A lower bound worked in full for CH₂N₂O₂ (SMILES C=N[N+](=O)[O-]), (4e, 4o)

The model geometry is Cs, with these bond lengths in Å: C–N1 1.25; N1–N2 1.38; N2–O1, N2–O2 1.20; C–H1 1.09; C–H2 1.08. Angles: N2–N1–C 127°, O1–N2–N1 116°, H1–C–N1 124°, H2–C–N1 118°. Dihedrals: O1–N2–N1–C −93°, N2–N1–C–H1 0°, H2–C–N1–N2 180°. H is the Coulomb Hamiltonian of 4 electrons in the 4 natural orbitals of a ¹A′ CASSCF/def2-SVP solution, with 17 inner orbitals (13 a′, 4 a″) kept full.

Orbitals (Cs labels; main atomic weights):
1 (a″): π(C–N1); N1 2p 56%, C 2p 42%
2 (a″): nonbonding; O 2p 99%
3 (a′): π*(N–O); O 2p 53%, N2 2p 40%
4 (a″): π*(C–N1); C 2p 57%, N1 2p 41%

With E_pq = Σ_σ a†_pσ a_qσ, and leaving out the constant energy of the nuclei and inner orbitals, H = Σ h_pq E_pq + ½ Σ (pq|rs)(E_pq E_rs − δ_qr E_ps). The integrals below, rounded to whole millihartrees (mEh), define this finite model, whose lower bounds say nothing about the continuum. Those not related to them by permutation symmetry are zero.
h₁₁ = −1465, h₂₂ = −1399, h₃₃ = −1122, h₄₄ = −1095, h₁₂ = −3, h₁₄ = −135, h₂₄ = −5
(11|11) = 519, (22|22) = 512, (33|33) = 514, (44|44) = 544, (11|22) = 212, (11|33) = 246, (11|44) = 517, (22|33) = 486, (22|44) = 203, (33|44) = 238
(12|12) = 1, (13|13) = 1, (14|14) = 161, (23|23) = 180, (24|24) = 1, (34|34) = 1
(11|12) = 9, (11|14) = 56, (11|24) = 6, (12|14) = 3, (12|22) = −7, (12|24) = 1, (12|33) = −5, (12|44) = 9, (13|23) = −4, (13|34) = 1, (14|22) = 36, (14|24) = 5, (14|33) = 48, (14|44) = 33, (22|24) = −5, (23|34) = −3, (24|33) = −3, (24|44) = 5

Enclose its lowest singlet energy E by a trial state and a certificate short enough to check.

Energy bounds are rounded outwards (lower ones down, upper ones up), and floors on eigenvalues and the certificate's constant are rounded down. Gaps come from the printed energies.

The determinant Φ with occupations |2200⟩ has E₀ = 2h₁₁ + 2h₂₂ + (11|11) + (22|22) + 4(11|22) − 2(12|12) = −3851. These orthogonal functions have its spin:
E₃₂²Φ/2, with coupling to Φ (23|23) = 180, lies −2h₂₂ + 2h₃₃ − (22|22) + (33|33) − 4(11|22) + 4(11|33) + 2(12|12) − 2(13|13) = 692 above it
E₄₁²Φ/2, with coupling to Φ (14|14) = 161, lies −2h₁₁ + 2h₄₄ − (11|11) + (44|44) − 4(11|22) + 4(22|44) + 2(12|12) − 2(24|24) = 729 above it
E₃₁²E₄₂²Φ/4, with coupling to Φ 0
On Φ and these, H − E₀ has the lower triangle [0; 180, 692; 161, 0, 729; 0, 161, 180, 1425]. The coefficients 1, −0.24, −0.21, 0.05 give E ≤ −3851 − 86.0934/1.1042 ≤ −3928.96. Full CI, which is numerically exact, gives E ≤ −3929.124, so the correlation energy E₀ − E is 78.124 mEh.

On 4 electrons, H is a sum over pairs of K = (h + h′)/3 + v, where h and h′ act on the pair's two electrons and v is their repulsion. A singlet has on average 3 singlet and 3 triplet pairs. Each costs at least K's lowest eigenvalue for its spin (the D condition). The normalized pair 11 has 2×(−1465)/3 + 519 = −457.7, and 12 has (−1465 − 1399)/3 + 212 ± 1. Here are K's blocks, as rounded lower triangles, each with a floor on its eigenvalues that was proved by exact elimination.
Singlet 11, 12, 14, 22, 24, 33, 44: [−457.7; 11.3, −741.7; 15.6, 7.3, −175.3; 1.0, −11.3, 1.4, −420.7; 4.2, −8.0, 13.0, −9.4, −627.3; 1.0, −5.7, 1.4, 180.0, −4.2, −234.0; 161.0, 7.1, −17.0, 1.0, 4.7, 1.0, −186.0] ≥ −743.3
Singlet 13, 23, 34: [−615.3; −10.0, −174.3; 4.0, −7.7, −500.0] ≥ −615.7
Triplet 12, 14, 24: [−743.7; 1.3, −497.3; 10.0, 3.0, −629.3] ≥ −744.6
Triplet 13, 23, 34: [−617.3; −2.0, −534.3; −2.0, 1.7, −502.0] ≥ −617.5
So E ≥ −3×743.3 − 3×744.6 = −4463.7, a gap of 684% of the correlation energy.

Holes give the Q condition. The full shell has the Fock elements F₁₁ = −1465 + 519 + 2×212 − 1 + 2×246 − 1 + 2×517 − 161 = 841, F₂₂ = −1399 + 512 + 2×212 − 1 + 2×486 − 180 + 2×203 − 1 = 733, F₃₃ = −1122 + 514 + 2×246 − 1 + 2×486 − 180 + 2×238 − 1 = 1150, F₄₄ = −1095 + 544 + 2×517 − 161 + 2×203 − 1 + 2×238 − 1 = 1202, F₁₂ = 6, F₁₄ = 120 and F₂₄ = 1, and the energy tr(h + F) = −1155. Its 4 holes have −F for h and the same repulsion, and form 3 singlet and 3 triplet pairs.
Singlet 11, 12, 14, 22, 24, 33, 44: [−41.7; 9.9, −311.7; 22.6, 8.7, −3.0; 1.0, −12.7, 1.4, 23.3; 4.2, −3.0, 12.0, −7.5, −441.0; 1.0, −5.7, 1.4, 180.0, −4.2, −252.7; 161.0, 7.1, −9.9, 1.0, 6.6, 1.0, −257.3] ≥ −441.9
Singlet 13, 23, 34: [−416.7; −11.0, 38.3; 9.0, −6.3, −545.0] ≥ −545.7
Triplet 12, 14, 24: [−313.7; 2.7, −325.0; 5.0, 2.0, −443.0] ≥ −443.3
Triplet 13, 23, 34: [−418.7; −3.0, −321.7; −7.0, 0.3, −547.0] ≥ −547.4
So E ≥ −1155 − 3×545.7 − 3×547.4 = −4434.3, a gap of 647%.

Subtracting squares first does better. Let γ_pq = ⟨E_pq⟩ and Γ_pq,rs = Σ_στ ⟨a†_pσ a†_qτ a_sτ a_rσ⟩ = Γ_qp,sr = Γ_rs,pq in a real state, so that ⟨H⟩ = Σ h_pq γ_pq + ½ Σ (pr|qs) Γ_pq,rs. ‖B‖² is ⟨B†B⟩ summed over any spin components, P†_pq = a†_p↑a†_q↓ + a†_q↑a†_p↓ (one term if p = q), and σ_pq = a†_p σ a_q with Pauli's matrices.
s₁ = ‖P†₂₂ + 0.25P†₃₃ − 0.02P†₁₂‖² = 1.0633 − 0.0004γ₁₁ − 1.0004γ₂₂ − 0.0625γ₃₃ + 0.04γ₁₂ + 0.0004Γ₁₂,₁₂ + 0.0004Γ₁₂,₂₁ + 0.5Γ₂₂,₂₂ + 0.03125Γ₃₃,₃₃ − 0.04Γ₁₂,₂₂ − 0.01Γ₁₂,₃₃ + 0.25Γ₂₂,₃₃
s₂ = ‖P†₁₁ + 0.21P†₄₄ + 0.04P†₁₂ + 0.02P†₂₄‖² = 1.0481 − 1.0016γ₁₁ − 0.002γ₂₂ − 0.0445γ₄₄ − 0.08γ₁₂ − 0.0016γ₁₄ − 0.0084γ₂₄ + 0.5Γ₁₁,₁₁ + 0.0016Γ₁₂,₁₂ + 0.0016Γ₁₂,₂₁ + 0.0004Γ₂₄,₂₄ + 0.0004Γ₂₄,₄₂ + 0.02205Γ₄₄,₄₄ + 0.08Γ₁₁,₁₂ + 0.04Γ₁₁,₂₄ + 0.21Γ₁₁,₄₄ + 0.0016Γ₁₂,₂₄ + 0.0016Γ₁₂,₄₂ + 0.0168Γ₁₂,₄₄ + 0.0084Γ₂₄,₄₄
s₃ = ‖P†₁₁ + 0.73P†₁₄ + 0.22P†₄₄‖² = 2.1142 − 1.5329γ₁₁ − 0.5813γ₄₄ − 1.7812γ₁₄ + 0.5Γ₁₁,₁₁ + 0.5329Γ₁₄,₁₄ + 0.5329Γ₁₄,₄₁ + 0.0242Γ₄₄,₄₄ + 1.46Γ₁₁,₁₄ + 0.22Γ₁₁,₄₄ + 0.3212Γ₁₄,₄₄
s₄ = ‖σ₂₂ + 0.22σ₂₄‖² = 3γ₂₂ + 0.1452γ₄₄ + 1.32γ₂₄ − 3Γ₂₂,₂₂ − 0.0968Γ₂₄,₂₄ − 0.0484Γ₂₄,₄₂ − 1.32Γ₂₂,₂₄
s₅ = ‖E₁₄ + 0.21E₄₁ + 0.07E₃₃‖² = 0.0441γ₁₁ + 0.0049γ₃₃ + γ₄₄ + 1.0441Γ₁₄,₄₁ + 0.0049Γ₃₃,₃₃ + 0.42Γ₁₁,₄₄ + 0.1694Γ₁₃,₄₃
s₆ = ‖P†₂₄ + 0.64P†₁₂ − 0.04P†₁₁ + 0.01P†₄₄‖² = 2.8209 − 0.4112γ₁₁ − 1.4096γ₂₂ − 1.0001γ₄₄ + 0.0512γ₁₂ − 1.28γ₁₄ − 0.02γ₂₄ + 0.0008Γ₁₁,₁₁ + 0.4096Γ₁₂,₁₂ + 0.4096Γ₁₂,₂₁ + Γ₂₄,₂₄ + Γ₂₄,₄₂ + 0.00005Γ₄₄,₄₄ − 0.0512Γ₁₁,₁₂ − 0.08Γ₁₁,₂₄ − 0.0004Γ₁₁,₄₄ + 1.28Γ₁₂,₂₄ + 1.28Γ₁₂,₄₂ + 0.0128Γ₁₂,₄₄ + 0.02Γ₂₄,₄₄

In ⟨H⟩ − 441s₁ − 182s₂ − 32.8s₃ − 12.5s₄ − 144.1s₅ − s₆, these coefficients change:
constant: −1.0633×441 − 1.0481×182 − 2.1142×32.8 − 2.8209×1 ≥ −731.84
γ₁₁: −1465 + 0.0004×441 + 1.0016×182 + 1.5329×32.8 − 0.0441×144.1 + 0.4112×1 ≈ −1238.2
γ₂₂: −1399 + 1.0004×441 + 0.002×182 − 3×12.5 + 1.4096×1 = −993.55
γ₃₃: −1122 + 0.0625×441 − 0.0049×144.1 ≈ −1095.14
γ₄₄: −1095 + 0.0445×182 + 0.5813×32.8 − 0.1452×12.5 − 144.1 + 1.0001×1 ≈ −1212.75
γ₁₂: −6 − 0.04×441 + 0.08×182 − 0.0512×1 ≈ −9.13
γ₁₄: −270 + 0.0016×182 + 1.7812×32.8 + 1.28×1 ≈ −210.01
γ₂₄: −10 + 0.0084×182 − 1.32×12.5 + 0.02×1 ≈ −24.95
Γ₁₁,₁₁: 259.5 − 0.5×182 − 0.5×32.8 − 0.0008×1 ≈ 152.1
Γ₁₂,₁₂: 212 − 0.0004×441 − 0.0016×182 − 0.4096×1 ≈ 211.12
Γ₁₂,₂₁: 1 − 0.0004×441 − 0.0016×182 − 0.4096×1 ≈ 0.12
Γ₁₄,₁₄: 517 − 0.5329×32.8 ≈ 499.52
Γ₁₄,₄₁: 161 − 0.5329×32.8 − 1.0441×144.1 ≈ −6.93
Γ₂₂,₂₂: 256 − 0.5×441 + 3×12.5 = 73
Γ₂₄,₂₄: 203 − 0.0004×182 + 0.0968×12.5 − 1 ≈ 203.14
Γ₂₄,₄₂: 1 − 0.0004×182 + 0.0484×12.5 − 1 ≈ 0.53
Γ₃₃,₃₃: 257 − 0.03125×441 − 0.0049×144.1 ≈ 242.51
Γ₄₄,₄₄: 272 − 0.02205×182 − 0.0242×32.8 − 0.00005×1 ≈ 267.19
Γ₁₁,₁₂: 18 − 0.08×182 + 0.0512×1 ≈ 3.49
Γ₁₁,₁₄: 112 − 1.46×32.8 ≈ 64.11
Γ₁₁,₂₄: 6 − 0.04×182 + 0.08×1 = −1.2
Γ₁₁,₄₄: 161 − 0.21×182 − 0.22×32.8 − 0.42×144.1 + 0.0004×1 ≈ 55.04
Γ₁₂,₂₂: −14 + 0.04×441 = 3.64
Γ₁₂,₂₄: 2 − 0.0016×182 − 1.28×1 ≈ 0.43
Γ₁₂,₃₃: −8 + 0.01×441 = −3.59
Γ₁₂,₄₂: 72 − 0.0016×182 − 1.28×1 ≈ 70.43
Γ₁₂,₄₄: 10 − 0.0168×182 − 0.0128×1 ≈ 6.93
Γ₁₃,₄₃: 96 − 0.1694×144.1 ≈ 71.59
Γ₁₄,₄₄: 66 − 0.3212×32.8 ≈ 55.46
Γ₂₂,₂₄: −10 + 1.32×12.5 = 6.5
Γ₂₂,₃₃: 180 − 0.25×441 = 69.75
Γ₂₄,₄₄: 10 − 0.0084×182 − 0.02×1 ≈ 8.45
Sharing each, unrounded, among its equal moments gives new integrals, and a new K.
Singlet 11, 12, 14, 22, 24, 33, 44: [−521.27; 0.32, −532.67; −4.16, 4.84, −324.40; 1.00, 0.42, 1.41, −516.37; −0.85, 0.43, 12.48, −1.28, −531.76; 1.00, −2.54, 1.41, 69.75, −4.24, −245.07; 55.04, 4.90, −10.28, 1.00, 0.09, 1.00, −274.11] ≥ −534.55
Singlet 13, 23, 34: [−530.78; −10.52, −30.23; 1.79, −10.16, −530.30] ≥ −532.36
Triplet 12, 14, 24: [−532.92; −1.16, −310.53; 0.00, 2.48, −532.83] ≥ −532.93
Triplet 13, 23, 34: [−532.78; −2.52, −390.23; 0.21, 4.16, −532.30] ≥ −532.98
So E ≥ −731.84 − 3×534.55 − 3×532.98 = −3934.43, a gap of 6.8%, and with the short trial state −3934.43 ≤ E ≤ −3928.96.

What each square buys, with the weights optimized afresh each time:
square | E ≥ with those up to it | E ≥ with all but it
s₁ | −4082.8 | −4120.3
s₂ | −3962.1 | −4035.1
s₃ | −3950.6 | −3952.9
s₄ | −3946.9 | −3949.5
s₅ | −3934.4 | −3946.9
s₆ | −3934.2 | −3934.4

A semidefinite program over all squares of aa, a†a† and a†a (DQG) certifies −3929.190 (a gap of 0.084%, in 0.02 s). Adding T1 and T2′, the sums of two squares of cubic operators whose three-electron terms cancel, gives −3929.125 (exact but for rounding).